Order of two Bloch levels at X in a square lattice with plane group p4mm

A particle in the infinite continuum has H = −∇² + V, with

V = −0.3 C₁ − 0.2 C₂ + 0.2 C₃
C₁ = cos x + cos y
C₂ = cos 2x + cos 2y
C₃ = cos 3x cos y + cos x cos 3y

Lengths are in units of a/2π and energies of (2πħ/a)²/2m, for a square of side a. Reciprocal vectors G = (h, j) have integer entries, and |G|² = h² + j².

At Bloch vector k = (1/2, 0), sector A is odd under (x, y) → (−x, −y) and (−x, y). Sector B is even under (−x, y) and (−x, −y). Bound their lowest levels, E_A and E_B, and Δ = E_B − E_A.

Bounds are rounded outwards (lower ones down, upper ones up). Percentages, and bounds on Δ for this V, come from the printed numbers.

Term by term V ≥ −(0.3×2 + 0.2×2 + 0.2×2) = −1.4, and subdividing the cell proves V ≥ v = −0.801.

Sector A has symmetrized waves of kinetic energy 0.25, 1.25, 2.25, …, of which 16 are needed.

function | kinetic energy t | mean square
f₁ = sin(x/2) | 0.25 | 1/2
f₂ = sin(x/2) cos y | 1.25 | 1/4
f₃ = sin(3x/2) | 2.25 | 1/2
f₄ = sin(3x/2) cos y | 3.25 | 1/4
f₅ = sin(x/2) cos 2y | 4.25 | 1/4
f₆ = sin(5x/2) | 6.25 | 1/2
f₇ = sin(3x/2) cos 2y | 6.25 | 1/4
f₈ = sin(5x/2) cos y | 7.25 | 1/4
f₉ = sin(x/2) cos 3y | 9.25 | 1/4
f₁₀ = sin(5x/2) cos 2y | 10.25 | 1/4
f₁₁ = sin(3x/2) cos 3y | 11.25 | 1/4
f₁₂ = sin(7x/2) | 12.25 | 1/2
f₁₃ = sin(7x/2) cos y | 13.25 | 1/4
f₁₄ = sin(7x/2) cos 2y | 16.25 | 1/4
f₁₅ = sin(x/2) cos 4y | 16.25 | 1/4
f₁₆ = sin(3x/2) cos 4y | 18.25 | 1/4

C₁f₁ = −(1/2) f₁ + f₂ + (1/2) f₃
C₂f₁ = −(1/2) f₃ + f₅ + (1/2) f₆
C₃f₁ = −(1/2) f₈ − (1/2) f₉ + (1/2) f₁₁ + (1/2) f₁₃
Vf₁ = 0.15 f₁ − 0.3 f₂ − 0.05 f₃ − 0.2 f₅ − 0.1 f₆ − 0.1 f₈ − 0.1 f₉ + 0.1 f₁₁ + 0.1 f₁₃
C₁f₂ = (1/2) f₁ − (1/2) f₂ + (1/2) f₄ + (1/2) f₅
C₂f₂ = (1/2) f₂ − (1/2) f₄ + (1/2) f₈ + (1/2) f₉
C₃f₂ = −(1/4) f₅ − (1/4) f₆ + (1/4) f₇ − (1/4) f₁₀ + (1/4) f₁₂ + (1/4) f₁₄ − (1/4) f₁₅ + (1/4) f₁₆
Vf₂ = −0.15 f₁ + 0.05 f₂ − 0.05 f₄ − 0.2 f₅ − 0.05 f₆ + 0.05 f₇ − 0.1 f₈ − 0.1 f₉ − 0.05 f₁₀ + 0.05 f₁₂ + 0.05 f₁₄ − 0.05 f₁₅ + 0.05 f₁₆

So f₁ has energy θ = 0.25 + 0.15 = 0.4, and squared couplings (after normalization) w₂ = 0.3²/2 = 0.045, w₃ = 0.05² = 0.0025, w₅ = 0.2²/2 = 0.02, w₆ = 0.1² = 0.01, w₈ = 0.1²/2 = 0.005, w₉ = 0.1²/2 = 0.005, w₁₁ = 0.1²/2 = 0.005 and w₁₃ = 0.1²/2 = 0.005. Orthogonal to f₁ and f₂, H ≥ t + v ≥ 2.25 − 0.801 = 1.449. So E = 0.333 is a lower bound if the Schur complement of H − E on f₁ and f₂ is nonnegative. Each other function lowers that by at most the product of its couplings over t + v − E, which leaves 1/2 × [[a, b], [b, c]], with
a = 0.067 − 0.0025/1.116 − 0.02/3.116 − 0.01/5.116 − 0.005/6.116 − 0.005/8.116 − 0.005/10.116 − 0.005/12.116 ≥ 0.054
c = 0.4835 − 0.00125/2.116 − 0.02/3.116 − 0.00375/5.116 − 0.005/6.116 − 0.005/8.116 − 0.00125/9.116 − 0.0025/11.116 − 0.0025/15.116 − 0.00125/17.116 ≥ 0.4737
|b| = |−0.15 − 0.02/3.116 − 0.005/5.116 − 0.005/6.116 − 0.005/8.116| ≤ 0.1589
As a > 0 and ac ≥ b², E_A ≥ 0.333. From above, f₁ + u f₂ has energy (0.4 − 0.3 u + 0.65 u²)/(1 + 0.5 u²), and u = 0.32 gives E_A ≤ 0.353.

Sector B starts at t = 0.25, 1.25, 2.25, …, of which 16 are needed.

function | t | mean square
g₁ = cos(x/2) | 0.25 | 1/2
g₂ = cos(x/2) cos y | 1.25 | 1/4
g₃ = cos(3x/2) | 2.25 | 1/2
g₄ = cos(3x/2) cos y | 3.25 | 1/4
g₅ = cos(x/2) cos 2y | 4.25 | 1/4
g₆ = cos(5x/2) | 6.25 | 1/2
g₇ = cos(3x/2) cos 2y | 6.25 | 1/4
g₈ = cos(5x/2) cos y | 7.25 | 1/4
g₉ = cos(x/2) cos 3y | 9.25 | 1/4
g₁₀ = cos(5x/2) cos 2y | 10.25 | 1/4
g₁₁ = cos(3x/2) cos 3y | 11.25 | 1/4
g₁₂ = cos(7x/2) | 12.25 | 1/2
g₁₃ = cos(7x/2) cos y | 13.25 | 1/4
g₁₄ = cos(7x/2) cos 2y | 16.25 | 1/4
g₁₅ = cos(x/2) cos 4y | 16.25 | 1/4
g₁₆ = cos(3x/2) cos 4y | 18.25 | 1/4

C₁g₁ = (1/2) g₁ + g₂ + (1/2) g₃
C₂g₁ = (1/2) g₃ + g₅ + (1/2) g₆
C₃g₁ = (1/2) g₈ + (1/2) g₉ + (1/2) g₁₁ + (1/2) g₁₃
Vg₁ = −0.15 g₁ − 0.3 g₂ − 0.25 g₃ − 0.2 g₅ − 0.1 g₆ + 0.1 g₈ + 0.1 g₉ + 0.1 g₁₁ + 0.1 g₁₃
C₁g₂ = (1/2) g₁ + (1/2) g₂ + (1/2) g₄ + (1/2) g₅
C₂g₂ = (1/2) g₂ + (1/2) g₄ + (1/2) g₈ + (1/2) g₉
C₃g₂ = (1/4) g₅ + (1/4) g₆ + (1/4) g₇ + (1/4) g₁₀ + (1/4) g₁₂ + (1/4) g₁₄ + (1/4) g₁₅ + (1/4) g₁₆
Vg₂ = −0.15 g₁ − 0.25 g₂ − 0.25 g₄ − 0.1 g₅ + 0.05 g₆ + 0.05 g₇ − 0.1 g₈ − 0.1 g₉ + 0.05 g₁₀ + 0.05 g₁₂ + 0.05 g₁₄ + 0.05 g₁₅ + 0.05 g₁₆

Here θ = 0.25 − 0.15 = 0.1, and w₂ = 0.3²/2 = 0.045, w₃ = 0.25² = 0.0625, w₅ = 0.2²/2 = 0.02, w₆ = 0.1² = 0.01, w₈ = 0.1²/2 = 0.005, w₉ = 0.1²/2 = 0.005, w₁₁ = 0.1²/2 = 0.005 and w₁₃ = 0.1²/2 = 0.005. Keeping g₁ and g₂, with E = −0.001 below 2.25 − 0.801:
a = 0.101 − 0.0625/1.45 − 0.02/3.45 − 0.01/5.45 − 0.005/6.45 − 0.005/8.45 − 0.005/10.45 − 0.005/12.45 ≥ 0.048
c = 0.5005 − 0.03125/2.45 − 0.005/3.45 − 0.00375/5.45 − 0.005/6.45 − 0.005/8.45 − 0.00125/9.45 − 0.0025/11.45 − 0.0025/15.45 − 0.00125/17.45 ≥ 0.4836
|b| = |−0.15 − 0.01/3.45 + 0.005/5.45 + 0.005/6.45 + 0.005/8.45| ≤ 0.1507
As a > 0 and ac ≥ b², E_B ≥ −0.001. From above, g₁ + u g₂ has energy (0.1 − 0.3 u + 0.5 u²)/(1 + 0.5 u²), and u = 0.32 gives E_B ≤ 0.053.

So far −0.354 ≤ Δ ≤ −0.28, which already puts B lower. Now let P project on a sector's n functions of least kinetic energy, listed above or not. Ritz's upper bound ignores the rest. Schur's lower bound keeps the couplings to them, but lowers V to −0.801 among them. Aronszajn's lowers W = V + 0.801 ≥ 0 to WP(PWP)⁻¹PW, and also bounds the second level, which Temple's inequality needs.

sector | n | Ritz (upper) | Schur | Aronszajn | Temple | (upper − best lower)/splitting | time
A | 1 | 0.40 | 0.20 | 0.22 | 0.01 | 56% | 3 ms
A | 3 | 0.352 | 0.334 | 0.335 | 0.276 | 5.3% | 2 ms
A | 7 | 0.3407 | 0.3369 | 0.3370 | 0.3106 | 1.1% | 2 ms
A | 16 | 0.337293 | 0.337279 | 0.337279 | 0.337048 | 0.0043% | 3 ms
A | 37 | 0.33728015 | 0.33728014 | 0.33728014 | 0.33728002 | 3.1×10⁻⁶% | 5 ms
B | 1 | 0.10 | −0.05 | −0.03 | −0.24 | 40% | 3 ms
B | 3 | 0.026 | 0.013 | 0.013 | −0.031 | 4.0% | 3 ms
B | 7 | 0.0166 | 0.0151 | 0.0151 | 0.0025 | 0.47% | 3 ms
B | 16 | 0.015181 | 0.015168 | 0.015168 | 0.014933 | 0.0040% | 4 ms
B | 37 | 0.01516857 | 0.01516856 | 0.01516856 | 0.01516847 | 3.1×10⁻⁶% | 5 ms

Hence −0.32211159 ≤ Δ ≤ −0.32211157, and B is lower. Among all the levels at this k (uncertified), E_A is band 2 and E_B is band 1.

First-order perturbation theory gives Δ = −0.3. Second order gives 0.4 − 0.045/1 − 0.0025/2 − 0.02/4 − 0.01/6 − 0.005/7 − 0.005/9 − 0.005/11 − 0.005/13 ≈ 0.344974 for A, which is provably too high, by about 2.4% of |Δ|. For B it gives 0.1 − 0.045/1 − 0.0625/2 − 0.02/4 − 0.01/6 − 0.005/7 − 0.005/9 − 0.005/11 − 0.005/13 ≈ 0.014974, which is provably too low, by about 0.060% of |Δ|.

With λV in place of V, the two unrounded second-order sums predict Δ ≈ −0.3 λ − 0.03 λ².

λ | predicted | certified Δ
−1 | 0.270 | [0.266, 0.267]
0.25 | −0.0769 | [−0.0768, −0.0767]
0.5 | −0.158 | [−0.157, −0.156]
1 | −0.330 | [−0.323, −0.322]
2 | −0.720 | [−0.656, −0.655]
4 | −1.68 | [−1.27, −1.26]